The anatomy of a DQG certificate for iminoborane (HBNH), (6e, 6o)

The model geometry is linear, with these bond lengths in Å: B–N 1.24; B–H1 1.18; N–H2 1.00. H is the Coulomb Hamiltonian of 6 electrons in the 6 natural orbitals of a ¹A₁ CASSCF/cc-pVDZ solution, with 4 inner orbitals (4 a₁) kept full. This finite model is defined by its integrals in double precision, and its lower bounds say nothing about the continuum.

Orbitals (C2v labels; main atomic weights):
1 (a₁): σ(N–H2); N 2p 40%, H2 1s 36%
2 (b₁), 3 (b₂): π(B–N); N 2p 70%, B 2p 30%
4 (b₁), 5 (b₂): π*(B–N); B 2p 61%, N 2p 28%, non-valence 11%
6 (a₁): σ*(N–H2); H2 1s 60%, N 2p 20%

The determinant Φ with occupations |222000⟩ lies at −80.2983 hartree. E is H's lowest singlet eigenvalue, in millihartree (mEh) from there, and −E will be called the correlation energy. Which spin and symmetry blocks of the D, Q and G conditions carry the lower bound, and which squares hold its slack?

Energy bounds are rounded outwards (lower ones down, upper ones up). The gaps and percentages that follow come from the printed numbers, except the channels' shares in Φ and Ψ, which are rounded to add up to 100%.

⟨H⟩ is linear in the one- and two-electron density matrices (the moments), so its minimum under conditions that every state obeys is a lower bound, here certified in interval arithmetic. The minimizing moments are called the optimum. With annihilators a, occupations n = a†a and their total N, ⟨B†B⟩ ≥ 0 for any linear combination B of monomials aa (D), a†a† (Q) or a†a (G). For aaa (T1) or a†aa (T2), the three-electron terms cancel in ⟨B†B + BB†⟩ ≥ 0. T2′ is ⟨B†B + CC†⟩ ≥ 0, where C is of type a†aa and B adds single annihilators to it. The moments are spin-invariant, and obey the sum rules ⟨X(N − 6)⟩ = ⟨XS_z⟩ = 0 for X = 1 or a†a. So the 6 electrons form 6 singlet and 9 triplet pairs, as do the 6 holes. The singlet operators are P(p,q) = (a_p↑a_q↓ + a_q↑a_p↓)/√2, P(p,p) = a_p↑a_p↓ and C(p,q) = (a†_p↑a_q↑ + a†_p↓a_q↓)/√2, and the triplets are represented by R(p,q) = a_p↑a_q↑ and M(p,q) = a†_p↑a_q↓. Each condition thus splits into a singlet and a triplet channel, which are matrices with a row for each operator.

Full CI (55 ¹A₁ functions) gives a state Ψ with the leading weights |222000⟩ 0.949, |211110⟩ 0.015, |202200⟩ 0.010, |220020⟩ 0.010, |022002⟩ 0.0059, |112101⟩ 0.0033 and occupations 1.980, 1.958, 1.958, 0.042, 0.042, 0.020. Ψ proves E ≤ −91.162 and is numerically exact, so a lower bound's gap to that is its own slack. DQG gives E ≥ −96.02 in 0.05 s, a gap of 4.858 mEh, or 5.3% of the correlation energy.

The multipliers found write H − L = Σ w B†B, with L the bound and w ≥ 0 in mEh, up to the sum rules and the spin average. So in Φ the squares add up to −L = 96.02 mEh. These are the largest, with the leading terms of each normalized B (all such details are uncertified).
block | terms of B that annihilate Φ | its other terms | w | ⟨B†B⟩ in Φ | product
G singlet A₁ | 0.76 C(1,6) − 0.43 C(2,4) − 0.43 C(3,5) + … | −0.14 C(4,2) − 0.14 C(5,3) + 0.11 C(6,1) − 0.02 C(1,1) + … | 1244 | 0.049 | 61.0
G triplet A₁ | 0.73 M(1,6) − 0.47 M(2,4) − 0.47 M(3,5) + … | −0.09 M(6,1) + 0.08 M(4,2) + 0.08 M(5,3) | 609 | 0.019 | 11.6
G singlet A₁ | 0.53 C(1,6) + 0.42 C(2,4) + 0.42 C(3,5) + … | 0.32 C(1,1) − 0.16 C(2,2) − 0.16 C(3,3) + 0.08 C(4,2) + 0.08 C(5,3) + … | 729 | 0.012 | 8.75
Q singlet A₁ | 0.82 P†(1,1) + 0.39 P†(2,2) + 0.39 P†(3,3) + … | 0.08 P†(6,6) + 0.07 P†(4,4) + 0.07 P†(5,5) | 332 | 0.015 | 4.98
That is 90% of the sum.

In Ψ they add up to the gap, and the bound would be exact if every B annihilated Ψ. These are the largest there.
block | terms of B that annihilate Φ | its other terms | w | ⟨B†B⟩ in Ψ | product
G singlet A₁ | 0.53 C(1,6) + 0.42 C(2,4) + 0.42 C(3,5) + … | 0.32 C(1,1) − 0.16 C(2,2) − 0.16 C(3,3) + 0.08 C(4,2) + 0.08 C(5,3) + … | 729 | 0.0011 | 0.802
G singlet A₁ | 0.76 C(1,6) − 0.43 C(2,4) − 0.43 C(3,5) + … | −0.14 C(4,2) − 0.14 C(5,3) + 0.11 C(6,1) − 0.02 C(1,1) + … | 1244 | 0.00043 | 0.535
G singlet B₁ | 0.69 C(1,4) − 0.55 C(2,6) + 0.37 C(1,2) + … | 0.02 C(4,1) | 439 | 0.00095 | 0.417
G singlet B₂ | 0.69 C(1,5) − 0.55 C(3,6) + 0.37 C(1,3) + … | 0.02 C(5,1) | 439 | 0.00095 | 0.417
That is 45% of the sum.

Each channel's share of those two sums, over all its squares before rounding, and the bound without it:
channel | rows | in Φ | in Ψ | E ≥ without it | factor on the gap
D singlet | 21 | 5% | 4% | −98.85 | ×1.58
D triplet | 15 | < 1% | 3% | −96.04 | ×1.00
Q singlet | 21 | 6% | 3% | −100.09 | ×1.84
Q triplet | 15 | < 1% | 1% | −96.02 | ×1.00
G singlet | 36 | 76% | 77% | −459 | ×75.7
G triplet | 36 | 13% | 12% | −104.68 | ×2.78

Without the G singlet, the optimum violates G, for example on orbitals 1 [σ(N–H2)], 2, 3 [π(B–N)], 4, 5 [π*(B–N)] and 6 [σ*(N–H2)]. Take B₁ = a†₅↑a₃↑, B₂ = a†₄↑a₂↑ and B₃ = a†₁↑a₆↑.
rounded mean of | Ψ | optimum
B₁†B₁ = n₃↑(1−n₅↑) = n₃↑ − n₃↑n₅↑ | 0.978 | 0.914
B₂†B₂ = n₂↑(1−n₄↑) = n₂↑ − n₂↑n₄↑ | 0.978 | 0.914
B₃†B₃ = (1−n₁↑)n₆↑ = n₆↑ − n₁↑n₆↑ | 0.009 | 0.086
B₁†B₂ = a†₃↑a₅↑a†₄↑a₂↑ = −a†₃↑a†₄↑a₅↑a₂↑ | 0.016 | 0.000
B₁†B₃ = a†₃↑a₅↑a†₁↑a₆↑ = −a†₁↑a†₃↑a₆↑a₅↑ | 0.017 | 0.281
B₂†B₃ = a†₂↑a₄↑a†₁↑a₆↑ = −a†₁↑a†₂↑a₆↑a₄↑ | 0.017 | 0.281
For B = B₁ + B₂ − 3B₃, the last column gives ⟨B†B⟩ = 0.914 + 0.914 + 9×0.086 + 2×0.000 − 6×0.281 − 6×0.281 = −0.770, against 1.865 in Ψ.

Without the G triplet, the optimum violates G, for example on orbitals 1 [σ(N–H2)], 2 [π(B–N)], 4 [π*(B–N)] and 6 [σ*(N–H2)]. Take B₁ = a†₆↑a₁↓, B₂ = a†₄↑a₂↓ and B₃ = a†₂↑a₄↓.
rounded mean of | Ψ | optimum
B₁†B₁ = n₁↓(1−n₆↑) = n₁↓ − n₁↓n₆↑ | 0.9868 | 0.9845
B₂†B₂ = n₂↓(1−n₄↑) = n₂↓ − n₂↓n₄↑ | 0.9698 | 0.9689
B₃†B₃ = (1−n₂↑)n₄↓ = n₄↓ − n₂↑n₄↓ | 0.0121 | 0.0166
B₁†B₂ = a†₁↓a₆↑a†₄↑a₂↓ = −a†₁↓a†₄↑a₆↑a₂↓ | −0.0037 | −0.0022
B₁†B₃ = a†₁↓a₆↑a†₂↑a₄↓ = −a†₁↓a†₂↑a₆↑a₄↓ | −0.0182 | −0.0584
B₂†B₃ = a†₂↓a₄↑a†₂↑a₄↓ = −a†₂↑a†₂↓a₄↓a₄↑ | 0.1037 | 0.1262
For B = B₁ − 2B₂ + 13B₃, the last column gives ⟨B†B⟩ = 0.9845 + 4×0.9689 + 169×0.0166 + 4×0.0022 − 26×0.0584 − 52×0.1262 = −0.4065, against 1.0601 in Ψ.

Without the Q singlet, the optimum violates Q, for example on orbitals 1 [σ(N–H2)], 2 [π(B–N)] and 4 [π*(B–N)]. Take B₁ = a†₄↑a†₄↓, B₂ = a†₂↑a†₂↓ and B₃ = a†₁↑a†₁↓.
rounded mean of | Ψ | optimum
B₁†B₁ = (1−n₄↑)(1−n₄↓) = 1 − n₄↑ − n₄↓ + n₄↑n₄↓ | 0.969 | 0.968
B₂†B₂ = (1−n₂↑)(1−n₂↓) = 1 − n₂↑ − n₂↓ + n₂↑n₂↓ | 0.012 | 0.012
B₃†B₃ = (1−n₁↑)(1−n₁↓) = 1 − n₁↑ − n₁↓ + n₁↑n₁↓ | 0.007 | 0.008
B₁†B₂ = a₄↓a₄↑a†₂↑a†₂↓ = a†₂↑a†₂↓a₄↓a₄↑ | −0.104 | −0.116
B₁†B₃ = a₄↓a₄↑a†₁↑a†₁↓ = a†₁↑a†₁↓a₄↓a₄↑ | −0.013 | −0.047
B₂†B₃ = a₂↓a₂↑a†₁↑a†₁↓ = a†₁↑a†₁↓a₂↓a₂↑ | 0.002 | −0.006
For B = B₁ + 5B₂ + 4B₃, the last column gives ⟨B†B⟩ = 0.968 + 25×0.012 + 16×0.008 − 10×0.116 − 8×0.047 − 40×0.006 = −0.380, against 0.317 in Ψ.

Without the D singlet, the optimum violates D, for example on orbitals 2 [π(B–N)], 4 [π*(B–N)] and 6 [σ*(N–H2)]. Take B₁ = a₂↓a₂↑, B₂ = a₄↓a₄↑ and B₃ = a₆↓a₆↑.
rounded mean of | Ψ | optimum
B₁†B₁ = n₂↑n₂↓ | 0.969 | 0.969
B₂†B₂ = n₄↑n₄↓ | 0.012 | 0.012
B₃†B₃ = n₆↑n₆↓ | 0.006 | 0.008
B₁†B₂ = a†₂↑a†₂↓a₄↓a₄↑ | −0.104 | −0.115
B₁†B₃ = a†₂↑a†₂↓a₆↓a₆↑ | −0.008 | −0.030
B₂†B₃ = a†₄↑a†₄↓a₆↓a₆↑ | 0.002 | −0.007
For B = B₁ + 5B₂ + 3B₃, the last column gives ⟨B†B⟩ = 0.969 + 25×0.012 + 9×0.008 − 10×0.115 − 6×0.030 − 30×0.007 = −0.199, against 0.295 in Ψ.

Dropping a single symmetry block of G gives these lower bounds, and factors on the gap.
symmetry | rows | singlet | triplet
A₁ | 12 | −459 (×75.7) | −104.68 (×2.78)
A₂ | 8 | −99.49 (×1.71) | −96.03 (×1.00)
B₁ | 8 | −100.51 (×1.92) | −96.03 (×1.00)
B₂ | 8 | −100.51 (×1.92) | −96.03 (×1.00)

Adding three-index channels to DQG, one at a time:
added | rows | E ≥ | gap closed | seconds
T1 doublet | 70 | −93.18 | 58% | 0.06
T1 quartet | 20 | −96.01 | 0.2% | 0.05
T2′ doublet | 222 | −91.625 | 90% | 0.2
T2′ quartet | 90 | −93.38 | 54% | 0.06
all four | 402 | −91.625 | 90% | 0.2